Handy–Bessis bounds for a symmetric top in the potential 8 cos θ + 40 cos²θ, with M = 1 and K = −2

A symmetric top, whose axis is at an angle θ to a field, has H = J² + V with V = 8 cos θ + 40 cos²θ. Energies are in units of the rotational constant B, and leave out the constant (A − B)K². The angular momentum is M = 1 about the field and K = −2 about the axis, and J is not truncated. Bound the lowest level of this sector, E₀.

Bounds, including derived ones, are rounded outwards (lower ones down, upper ones up). Widths and widening factors come from the printed numbers.

Let z = cos θ, with a prime for d/dz. The lowest state has no node, so μₜ = ∫zᵗ Gψ dz, with G = (1 − z)^(3/2) (1 + z)^(1/2), are the moments of a positive measure. For a test function Gh, (H − E)Gh = GR with
  R = (z² − 1)h″ + (6z + 2)h′ + (40z² + 8z + 6 − E)h.
At E = E₀, ∫GRψ dz = 0. Taking h = zᵗ gives
  40μₜ₊₂ + 8μₜ₊₁ + [(t + 2)(t + 3) − E]μₜ + 2tμₜ₋₁ − t(t − 1)μₜ₋₂ = 0
With μ₀ = 1, in terms of E and μ₁,
  μ₂ = −0.15 + 0.025E − 0.2μ₁
  μ₃ = −0.02 − 0.005E − 0.26μ₁ + 0.025Eμ₁
  μ₄ = (1032 − 122E + 5E² + 416μ₁ − 80Eμ₁)/8000
  μ₅ = (468 + 102E − 10E² + 14584μ₁ − 930Eμ₁ + 25E²μ₁)/40000
  μ₆ = (−286064 + 43564E − 1580E² + 25E³ − 216832μ₁ + 18320Eμ₁ − 600E²μ₁)/1600000

Their Hankel matrix must be positive, also when weighted by 1 − z². For instance,
  μ₂ − μ₁² = −0.15 + 0.025E − 0.2μ₁ − μ₁² ≥ 0
  μ₂μ₄ − μ₃² = (−1264 + 340E − 32E² + E³ − 2816μ₁ + 272Eμ₁ − 8E²μ₁ − 4992μ₁² + 960Eμ₁² − 40E²μ₁²)/64000 ≥ 0
Where that fails, some h has R > 0, which the integral above forbids at E₀. At E = 6,
  h = −z² + 20z + 40
  h′ = −2z + 20
  h″ = −2
  R = −40z⁴ + 792z³ + 1746z² + 436z + 42
R is positive for −1 < z < 1, with minimum 13 at z ≈ −0.138. As h > 0 too, the local energy E + R/h exceeds E, and E₀ > 6 (Barta).
At E = 9.94,
  h = −z⁶ + z⁵ + 5.4z⁴ − 6.14z² + 0.15z + 3.169
  h′ = −6z⁵ + 5z⁴ + 21.6z³ − 12.28z + 0.15
  h″ = −30z⁴ + 20z³ + 64.8z² − 12.28
  R = −40z⁸ + 32z⁷ + 161.94z⁶ + 77.26z⁵ − 32.476z⁴ − 19.92z³ + 1.3916z² + 1.101z + 0.09414
R is positive for −1 < z < 1, with minimum 0.0065 at z ≈ −0.139. Also h > 0, so E₀ > 9.94.
At E = 15,
  h = z² − 0.6
  h′ = 2z
  h″ = 2
  R = 40z⁴ + 8z³ − 19z² − 0.8z + 3.4
R is positive for −1 < z < 1, with minimum 0.42 at z ≈ −0.559. Here h changes sign at z ≈ ±0.775. Kept only where h < 0, so that hR < 0, the test function is a trial state of energy below E, so E₀ < 15.
At E = 10.08,
  h = z⁶ − 2.7z⁴ + 3.3z² − 0.04z − 1.653
  h′ = 6z⁵ − 10.8z³ + 6.6z − 0.04
  h″ = 30z⁴ − 32.4z² + 6.6
  R = 40z⁸ + 8z⁷ − 46.08z⁶ − 9.6z⁵ + 15.816z⁴ + 3.2z³ − 1.304z² − 0.1008z + 0.06424
R is positive for −1 < z < 1, with minimum 0.0083 at z ≈ −0.325. Here h < 0, so the local energy E + R/h is below E, and E₀ < 10.08.
The table has the best bounds found as more moments are used, each with an exactly checked h. Diagonalization guides the search for E. The interval's width is relative to the first excitation energy in this sector, E₁ − E₀ ≈ 12.3.

moments up to | matrix size | E₀ | width | seconds
z² | 2 | [5.5, 54.2] | 4.0 | 0.03
z⁴ | 3 | [7.3, 13.3] | 0.49 | 0.03
z⁶ | 4 | [9.69, 10.8] | 0.090 | 0.03
z⁸ | 5 | [9.96, 10.062] | 0.0083 | 0.04
z¹⁰ | 6 | [10.0210, 10.0279] | 5.6×10⁻⁴ | 0.05
z¹² | 7 | [10.02353, 10.02388] | 2.8×10⁻⁵ | 0.05
z¹⁴ | 8 | [10.023736, 10.023750] | 1.1×10⁻⁶ | 0.06
z¹⁶ | 9 | [10.0237414, 10.0237419] | 4.1×10⁻⁸ | 0.08

With moments up to z⁶: leaving out the matrix weighted by 1 − z² widens the interval to [9.69, 11.8], by a factor of 1.9.

E₀ is concave in the coefficient of z² in V, with slope ⟨z²⟩. The same method gives E₀ ≥ 9.725044 at 37 and E₀ ≥ 10.305968 at 43. The chords to E₀ ≤ 10.0237419 at 40 put ⟨z²⟩ in [0.0940, 0.0996], and diagonalization gives 0.0967.

Perturbation theory about the free top multiplies its lowest state by 1 + h₁ + h₂ + …, with
  h₁ = (4z − 20z²)/7
  h₂ = (−12696z + 13416z² − 9800z³ + 29400z⁴)/9261
Its partial sums, of the terms as rounded, compare with the best bounds on E₀ as follows.

order | energy term | sum | (sum − nearer bound)/(E₁ − E₀)
0 and 1 | 90/7 ≈ 12.857 | 12.857 | 0.23
2 | −17408/3087 ≈ −5.639 | 7.218 | −0.23
3 | ≈ 4.790 | 12.008 | 0.16
4 | ≈ −1.739 | 10.269 | 0.020
5 | ≈ −3.479 | 6.790 | −0.26
6 | ≈ 7.752 | 14.542 | 0.37

Let E* be the lowest level for M = 2. With test functions (1 − z)² h,
  R = (z² − 1)h″ + (6z + 4)h′ + (40z² + 8z + 6 − E)h
  40μₜ₊₂ + 8μₜ₊₁ + [(t + 2)(t + 3) − E]μₜ + 4tμₜ₋₁ − t(t − 1)μₜ₋₂ = 0
  μ₂ = −0.15 + 0.025E − 0.2μ₁
  μ₃ = −0.07 − 0.005E − 0.26μ₁ + 0.025Eμ₁
  μ₄ = (1112 − 122E + 5E² − 384μ₁ − 80Eμ₁)/8000
At E = 12.34,
  h = z⁶ + 40z⁵ + 52z⁴ − 50z³ − 74z² + 29.6z + 41.7
  h′ = 6z⁵ + 200z⁴ + 208z³ − 150z² − 148z + 29.6
  h″ = 30z⁴ + 800z³ + 624z² − 300z − 148
  R = 40z⁸ + 1608z⁷ + 2459.66z⁶ + 186.4z⁵ − 1047.68z⁴ − 259z³ + 113.96z² + 31.536z + 2.022
R is positive for −1 < z < 1, with minimum 0.047 at z ≈ −0.632. Also h > 0, so E* > 12.34.
At E = 12.7,
  h = z⁶ − 40z⁵ − 50z⁴ + 80z³ + 106z² − 38z − 55.8
  h′ = 6z⁵ − 200z⁴ − 200z³ + 240z² + 212z − 38
  h″ = 30z⁴ − 800z³ − 600z² + 480z + 212
  R = 40z⁸ − 1592z⁷ − 2260.7z⁶ + 1092z⁵ + 2585z⁴ + 712z³ − 202.2z² − 51.8z + 9.86
R is positive for −1 < z < 1, with minimum 0.44 at z ≈ −0.452. Here h changes sign at z ≈ 0.925, so E* < 12.7.
Moments up to z¹⁶ put E* in [12.4677703, 12.4677722], and E* − E₀ in [2.4440284, 2.4440308].